Entropy of the five-colouring problem on a two-dimensional net with coordination 4

The infinite net has sites A and B in each cell (x,y). The bonds are A–A(1,0), A–B, A–B(0,−1), B–B(0,1) and their translates, where a bare letter means cell 0. Each site has one of the colours a, b, c, d, e, and δᵢⱼ is 1 for equal colours and 0 otherwise. The Boltzmann weight has a factor (1 − δᵢⱼ) for each bond. Z sums these weights on a box of N sites with free boundaries. Bound p = lim (ln Z)/N, the entropy per site.

Bounds are rounded outwards (lower ones down, upper ones up). Gaps and percentages come from the printed numbers.

Label sublattices by x + y mod 3, and give the states a, b, c, d, e independent probabilities (0, 1/2, 0, 1/2, 0) on A₀ and B₁; (1/2, 0, 1/2, 0, 0) on A₁ and B₂; (0, 0, 0, 0, 1) on A₂ and B₀, which breaks no exclusion. No state has an entropy above p, so p ≥ 0.4620.

Order the sites by y, then x, then letter, and write the weight as a product of one factor W per site, which depends on that site and on a few earlier ones, its shield. Summing over the last site turns its W into a number R(shield), and so on backwards, so each site multiplies Z by between min R and max R. Moving a positive factor from some sites in one W to their translates in another leaves p unchanged, and can make R more even. Each site is numbered 0, and its shield 1, 2, … is the first k of its list.
A: A(−1,0), B(0,−1), B(1,−1), B(2,−1), B(−1,0), B(3,−1), B(−2,0), B(4,−1)
B: A, B(0,−1), B(−1,0), B(1,−1), B(−2,0), B(2,−1), B(−3,0), B(3,−1)
Shield states are listed up to permuting the colours. States that break an exclusion within the shield cannot occur, and are left out.

With nothing moved, only the sites that interact with site 0 matter.
A: W = (1 − δ₀₁)(1 − δ₀₂), so R(aa) = 4, R(ab) = 3.
B: With the exclusion already obeyed on 1–2, W = (1 − δ₀₁)(1 − δ₀₂), and R = 3 always.
Hence 3 × 3 ≤ e^(2p) ≤ 4 × 3, and 1.098 ≤ p ≤ 1.243.

At k = 3, move factors from 1,2 of A to 0,3 of A.
A: W = (1 − δ₀₁)(1 − δ₀₂) · (13/10)^(δ₀₃ − δ₁₂), so R(aaa) = 4×10/13 = 40/13, R(aab) = 1 + 3×10/13 = 43/13, R(aba) = R(abb) = 3, R(abc) = 13/10 + 2 = 33/10.
B: With the exclusion already obeyed on 1–2, W = (1 − δ₀₁)(1 − δ₀₂), and R = 3 always.
Hence 3 × 3 ≤ e^(2p) ≤ 43/13 × 3, and 1.098 ≤ p ≤ 1.148.

Next, arbitrary moved factors are optimized for each side separately, the lower one by a local search. The upper bound is then the Markov entropy decomposition, which replaces the entropy per site by that of a site given its shield. Gaps are relative to Δ ≈ 1.13, the midpoint of the best bounds.
k | shield states | p ≥ | p ≤ | gap/Δ | time
2 | 3 | 1.098 | 1.243 | 13% | 0.05 s
3 | 8 | 1.098 | 1.147 | 4.3% | 0.05 s
4 | 25 | 1.123 | 1.147 | 2.1% | 0.07 s
5 | 74 | 1.126 | 1.139 | 1.2% | 0.1 s
6 | 300 | 1.1271 | 1.1335 | 0.57% | 0.2 s
7 | 1,306 | 1.1294 | 1.1328 | 0.30% | 0.8 s
8 | 5,980 | 1.1308 | 1.1325 | 0.15% | 7 s

Adding B(1,−1) for A and B(−1,0) for B at k = 3 divides the gap by 3.0, while adding B(3,−1) for A and B(2,−1) for B at k = 6 removes 51% of it. The Bethe approximation, 1.1632, lies 2.7% of Δ above the best upper bound. At k = 6, the upper bound is 1.243 with nothing moved, no better with one-site factors, 1.1400 with pairs, 1.1342 with triples and 1.1335 with four-site factors, as with all factors.